A one-dimensional mixture of five Bose gases with contact repulsion

Spinless particles fill an infinite line, with ħ = 1, total density 1 and pair potentials λc δ(x − x′). We bound the ground-state energy per particle, E, at λ = 0.02, 0.2, 1 and 5.

Species | Density | Mass | c with A | c with B | c with C | c with D | c with E
A (boson) | 0.2 | 1 | 2 | 3 | 0 | 1 | 1
B (boson) | 0.4 | 1 | 3 | 6 | 2 | 0 | 1
C (boson) | 0.2 | 1 | 0 | 2 | 5 | 5 | 1
D (boson) | 0.1 | 1 | 1 | 0 | 5 | 4 | 3
E (boson) | 0.1 | 1 | 1 | 1 | 1 | 3 | 4

Bounds on E and e(γ) are rounded outwards (lower ones down, upper ones up). Gaps come from the printed numbers.

A Lieb–Liniger gas of density n, inverse mass μ and coupling g has the energy density μn³e(γ)/2, with γ = g/(μn). Here e rises from γ at weak coupling to π²/3, and is enclosed from its integral equation, at the unrounded γ. The lowest state of any symmetry is bosonic, so this is a lower bound for any set of species that share μ and g. Split H into such pieces, where the μ's of those that hold a species add to at most its 1/mass, and the g's of those that hold a pair to at most its λc. The pieces' energies add to a lower bound.

λ | Piece | n | μ | g | γ | e(γ) ≥ | Energy
0.02 | ABE | 0.7 | 0.22 | 0.02 | 0.130 | 0.1110 | 0.004188
0.02 | CDE | 0.4 | 0.25 | 0.02 | 0.200 | 0.1646 | 0.001317
0.02 | AB | 0.6 | 0.19 | 0.02 | 0.175 | 0.1462 | 0.003000
0.02 | BC | 0.6 | 0.33 | 0.04 | 0.202 | 0.1661 | 0.005920
0.02 | CD | 0.3 | 0.415 | 0.04 | 0.321 | 0.2506 | 0.001404
0.02 | DE | 0.2 | 0.331 | 0.02 | 0.302 | 0.2375 | 0.000314
0.02 | B | 0.4 | 0.26 | 0.04 | 0.385 | 0.2928 | 0.002436
0.02 | E | 0.1 | 0.199 | 0.02 | 1.01 | 0.6416 | 0.000064
So E ≥ 0.01864. Unused coupling: AB 0.02, AD 0.02, CD 0.04, DE 0.02.
0.2 | ABE | 0.7 | 0.24 | 0.2 | 1.19 | 0.72902 | 0.03001
0.2 | CDE | 0.4 | 0.27 | 0.2 | 1.85 | 0.99767 | 0.00862
0.2 | AB | 0.6 | 0.2 | 0.2 | 1.67 | 0.92835 | 0.02005
0.2 | BC | 0.6 | 0.35 | 0.4 | 1.90 | 1.0167 | 0.03843
0.2 | CD | 0.3 | 0.38 | 0.4 | 3.51 | 1.4773 | 0.00758
0.2 | DE | 0.2 | 0.35 | 0.2 | 2.86 | 1.3138 | 0.00184
0.2 | B | 0.4 | 0.21 | 0.4 | 4.76 | 1.7284 | 0.01161
0.2 | E | 0.1 | 0.14 | 0.2 | 14.3 | 2.5433 | 0.00018
So E ≥ 0.1183. Unused coupling: AB 0.2, AD 0.2, CD 0.4, DE 0.2.
1 | ABE | 0.7 | 0.36 | 1 | 3.97 | 1.5778 | 0.09741
1 | CDE | 0.4 | 0.36 | 1 | 6.94 | 2.0360 | 0.02345
1 | AB | 0.6 | 0.26 | 0.974 | 6.24 | 1.9508 | 0.05478
1 | AD | 0.3 | 0.1 | 0.0259 | 0.863 | 0.57035 | 0.00077
1 | BC | 0.6 | 0.38 | 2 | 8.77 | 2.2157 | 0.09093
1 | CD | 0.3 | 0.251 | 2 | 26.6 | 2.8477 | 0.00965
1 | DE | 0.2 | 0.28 | 0.9741 | 17.4 | 2.6537 | 0.00297
1 | A | 0.2 | 0.28 | 0.0001 | 0.00179 | 0.0017280 | 2×10⁻⁶
So E ≥ 0.279. Unused coupling: AB 1.026, AD 0.9741, BB 2.026, CD 2, DE 1.0259, EE 1.0259.
5 | ABE | 0.7 | 0.52 | 5 | 13.7 | 2.519 | 0.2246
5 | CDE | 0.4 | 0.48 | 5 | 26.0 | 2.839 | 0.0436
5 | AB | 0.6 | 0.14 | 3.3 | 39.3 | 2.979 | 0.0450
5 | AD | 0.3 | 0.34 | 1.7 | 16.7 | 2.630 | 0.0121
5 | BC | 0.6 | 0.34 | 10 | 49.0 | 3.037 | 0.1115
5 | CD | 0.3 | 0.173 | 10 | 193 | 3.222 | 0.0075
5 | D | 0.1 | 0.007 | 3.3 | 4710 | 3.287 | 0.00001
So E ≥ 0.444. Unused coupling: AB 6.7, AD 3.3, BB 11.7, CD 10, DE 10, EE 10.

From above, a group of species shares one Lieb–Liniger wavefunction, with μ averaged over its particles and g over its pairs. Groups that overlap are independent, and add the mean field λc n n′ for each two of their species. Separate domains divide the line; n is then the density inside one, and its energy is weighted by its share.

λ | Group | Domain (share) | n | μ | g | γ | e(γ) ≤ | Energy
0.02 | A | 1 (0.33) | 20/33 | 1 | 0.04 | 0.0660 | 0.059087 | 0.002170
0.02 | C | 1 (0.33) | 20/33 | 1 | 0.1 | 0.165 | 0.13832 | 0.005081
0.02 | B | 2 (0.67) | 40/67 | 1 | 0.12 | 0.201 | 0.16537 | 0.011788
0.02 | DE | 2 (0.67) | 20/67 | 1 | 0.07 | 0.235 | 0.18986 | 0.001692
Mean field adds 0.001194, so E ≤ 0.02193.
0.2 | A | 1 (0.33) | 20/33 | 1 | 0.4 | 0.660 | 0.4604 | 0.01691
0.2 | C | 1 (0.33) | 20/33 | 1 | 1 | 1.65 | 0.9220 | 0.03387
0.2 | B | 2 (0.67) | 40/67 | 1 | 1.2 | 2.01 | 1.054 | 0.07513
0.2 | DE | 2 (0.67) | 20/67 | 1 | 0.7 | 2.35 | 1.165 | 0.01038
Mean field adds 0.01194, so E ≤ 0.1483.
1 | A | 1 (0.34) | 10/17 | 1 | 2 | 3.40 | 1.453 | 0.0503
1 | C | 1 (0.34) | 10/17 | 1 | 5 | 8.50 | 2.193 | 0.0759
1 | B | 2 (0.66) | 20/33 | 1 | 6 | 9.90 | 2.304 | 0.1693
1 | DE | 2 (0.66) | 10/33 | 1 | 3.5 | 11.6 | 2.410 | 0.0221
Mean field adds 0.0606, so E ≤ 0.379.
5 | A | 1 (0.33) | 20/33 | 1 | 10 | 16.5 | 2.626 | 0.0965
5 | C | 1 (0.33) | 20/33 | 1 | 25 | 41.3 | 2.994 | 0.1100
5 | B | 2 (0.54) | 20/27 | 1 | 30 | 40.5 | 2.989 | 0.3280
5 | D | 2 (0.54) | 5/27 | 1 | 20 | 108 | 3.172 | 0.0054
5 | E | 3 (0.13) | 10/13 | 1 | 20 | 26.0 | 2.840 | 0.0840
So E ≤ 0.624.

Method | λ = 0.02 | λ = 0.2 | λ = 1 | λ = 5
E ≥, pieces of one species (0.05 s per λ) | 0.01021 | 0.0566 | 0.105 | 0.128
E ≥, pieces of up to two species (0.2 s) | 0.01789 | 0.1114 | 0.247 | 0.356
E ≥, pieces of up to three species (0.2 s) | 0.01864 | 0.1183 | 0.279 | 0.444
E ≥, pieces of up to four species (0.3 s) | 0.01864 | 0.1183 | 0.279 | 0.444
E ≥, pieces of up to five species (0.4 s) | 0.01864 | 0.1183 | 0.279 | 0.444
E ≤, all independent | 0.02282 | 0.1827 | 0.736 | 3.279
E ≤, one group | 0.02340 | 0.1879 | 0.618 | 1.241
E ≤, all apart | 0.03887 | 0.2856 | 0.806 | 1.359
E ≤, best grouping | 0.02193 | 0.1483 | 0.379 | 0.624
best gap/upper bound | 15% | 20% | 26% | 29%